Critical couplings of the finite-range well (1 − 3r²)² in two dimensions, from Birman–Schwinger traces

In the continuum in two dimensions, H = −∇² − g v(r) (ħ = 1, mass ½), with v(r) = (1 − 3r²)² for r < 1 and v = 0 beyond. Bound states with |m| = 1 appear at couplings g₁ < g₂ < …. Bound the first two from the sums Tₙ = Σⱼ gⱼ⁻ⁿ, then repeat for |m| = 2 and for |m| = 3.

Bounds are rounded outwards (lower ones down, upper ones up). Percentages come from the printed numbers.

At zero energy the radial function is r f, with f″ + 3f′/r = −g v f and f(0) = 1. It joins 1/r at r = 1 when the Jost function D(g) = f(1) + f′(1)/2 vanishes. In f = Σ(−g)ⁿfₙ, with f₀ = 1, the step from v fₙ to fₙ₊₁ turns r^p into r^(p+2)/((p + 2)(p + 4)). With D = Σ(−g)ⁿdₙ, so that dₙ₊₁ = ∫₀¹ r v fₙ dr/2:

v f₀ = 1 − 6r² + 9r⁴
f₁ = r²/8 − r⁴/4 + 3r⁶/16
d₁ = 1/4 − 3/4 + 3/4 = 1/4 = 0.25
v f₁ = r²/8 − r⁴ + 45r⁶/16 − 27r⁸/8 + 27r¹⁰/16
f₂ = r⁴/192 − r⁶/48 + 9r⁸/256 − 9r¹⁰/320 + 9r¹²/896
d₂ = 1/64 − 1/12 + 45/256 − 27/160 + 9/128 = 37/3840 ≈ 0.009635417
v f₂ = r⁴/192 − 5r⁶/96 + 53r⁸/256 − 273r¹⁰/640 + 4437r¹²/8960 − 351r¹⁴/1120 + 81r¹⁶/896
f₃ = r⁶/9216 − r⁸/1536 + 53r¹⁰/30720 − 13r¹²/5120 + 4437r¹⁴/2007040 − 39r¹⁶/35840 + 9r¹⁸/35840
d₃ = 1/2304 − 5/1536 + 53/5120 − 91/5120 + 4437/250880 − 351/35840 + 9/3584 = 181/1128960 ≈ 0.0001603245
d₄ = 47371/31791513600

Decimals are shown rounded, and later steps use unrounded values. D is the determinant Π(1 − g/gⱼ) of a positive kernel, so T₁ = d₁, T₂ = d₁T₁ − 2d₂, and so on by Newton's identities:

T₂ = 1/16 − 37/1920 = 83/1920 ≈ 0.04322917
T₃ = 83/7680 − 37/15360 + 181/376320 = 6683/752640 ≈ 0.008879411
T₄ = 6683/3010560 − 3071/7372800 + 181/4515840 − 47371/7947878400 ≈ 0.001837443

Positivity means Tₙ^(−1/n) < g₁ < Tₙ₋₁/Tₙ. By Bonferroni's inequalities, the first zero of D cut off at order n is a lower bound for odd n and an upper one for even n. A validated node count gives 4.8300399 < g₁ < 4.8300400, and brackets give each printed bound's relative error, from the middle of that interval.

n | Tₙ^(−1/n) | Tₙ₋₁/Tₙ | zero at order n
1 | 4.00 (17%) | none | 4.00 (17%)
2 | 4.809 (0.44%) | 5.79 (20%) | 4.95 (2.5%)
3 | 4.82916 (0.018%) | 4.869 (0.81%) | 4.8253 (0.098%)
4 | 4.829993 (0.00097%) | 4.8325 (0.051%) | 4.83018 (0.0029%)

Four traces also define a 2×2 Ritz problem, (T₁ − gT₂)(T₃ − gT₄) = (T₂ − gT₃)², or g² − 128.6010g + 597.9353 = 0. Its roots G₁ ≈ 4.831021 and G₂ ≈ 123.77 give g₁ ≤ 4.83103, 2.5 times closer than T₃/T₄, and g₂ ≤ 123.8. Taking G₂⁻⁴ ≈ 4.26×10⁻⁹ out of T₄ gives g₁ ≥ 4.829996, barely above 4.829993. Taking G₁⁻² ≈ 0.042847 out of T₂ gives g₂ ≥ 51.1, which is 19% below the node count's g₂ ≈ 62.954.

For |m| = 2, the divisor is (p + 2)(p + 6) and D = f(1) + f′(1)/4:
v f₀ = 1 − 6r² + 9r⁴
f₁ = r²/12 − 3r⁴/16 + 3r⁶/20
d₁ = 1/8 − 3/8 + 3/8 = 1/8 = 0.125
v f₁ = r²/12 − 11r⁴/16 + 81r⁶/40 − 207r⁸/80 + 27r¹⁰/20
f₂ = r⁴/384 − 11r⁶/960 + 27r⁸/1280 − 207r¹⁰/11200 + 9r¹²/1280
d₂ = 1/192 − 11/384 + 81/1280 − 207/3200 + 9/320 = 21/6400 = 0.00328125
v f₂ = r⁴/384 − 13r⁶/480 + 29r⁸/256 − 5559r¹⁰/22400 + 3447r¹²/11200 − 4671r¹⁴/22400 + 81r¹⁶/1280
f₃ = r⁶/23040 − 13r⁸/46080 + 29r¹⁰/35840 − 1853r¹²/1433600 + 383r¹⁴/313600 − 4671r¹⁶/7168000 + 9r¹⁸/56320
d₃ = 3659/90316800 ≈ 0.00004051295
d₄ ≈ 2.959968×10⁻⁷
T₂ = 1/64 − 21/3200 = 29/3200 = 0.0090625
T₃ = 29/25600 − 21/51200 + 3659/30105600 = 5083/6021120 ≈ 0.0008441951
T₄ = 5083/48168960 − 609/20480000 + 3659/722534400 − 2587801/2185666560000 ≈ 0.00007966819
Then g² − 247.4380g + 2508.196 = 0, so 10.58471 ≤ g₁ ≤ 10.5899 and, from T₂, 82 ≤ g₂ ≤ 237.

For |m| = 3, the divisor is (p + 2)(p + 8) and D = f(1) + f′(1)/6:
v f₀ = 1 − 6r² + 9r⁴
f₁ = r²/16 − 3r⁴/20 + r⁶/8
d₁ = 1/12 − 1/4 + 1/4 = 1/12 ≈ 0.08333333
v f₁ = r²/16 − 21r⁴/40 + 127r⁶/80 − 21r⁸/10 + 9r¹⁰/8
f₂ = r⁴/640 − 7r⁶/960 + 127r⁸/8960 − 21r¹⁰/1600 + r¹²/192
d₂ = 1/384 − 7/480 + 127/3840 − 7/200 + 1/64 = 11/6400 = 0.00171875
v f₂ = r⁴/640 − r⁶/60 + 129r⁸/1792 − 3669r¹⁰/22400 + 28429r¹²/134400 − 239r¹⁴/1600 + 3r¹⁶/64
f₃ = r⁶/46080 − r⁸/6720 + 129r¹⁰/286720 − 1223r¹²/1612800 + 28429r¹⁴/37632000 − 239r¹⁶/563200 + r¹⁸/9216
d₃ = 389/22579200 ≈ 0.00001722825
d₄ ≈ 1.047980×10⁻⁷
T₂ = 1/144 − 11/3200 = 101/28800 ≈ 0.003506944
T₃ = 101/345600 − 11/76800 + 389/7526400 = 2719/13547520 ≈ 0.0002007009
T₄ ≈ 0.00001672508 − 6.027561×10⁻⁶ + 1.435687×10⁻⁶ − 4.191922×10⁻⁷ ≈ 0.00001171401
Then g² − 340.6036g + 5536.319 = 0, so 17.0932 ≤ g₁ ≤ 17.115 and, from T₂, 103 ≤ g₂ ≤ 324.

In these two cases node counts give g₁ ≈ 10.58497 and 17.0945, and g₂ ≈ 110.89 and 130.51, so g₂/g₁ goes from 13.0 to 10.5 and 7.63. Bargmann's 1/T₁ now falls short of g₁ by 24% and 30%, and T₂^(−1/2) by 0.76% and 1.2%. Since 17.115 < 51.1, the first |m| = 3 level binds before the second |m| = 1 level.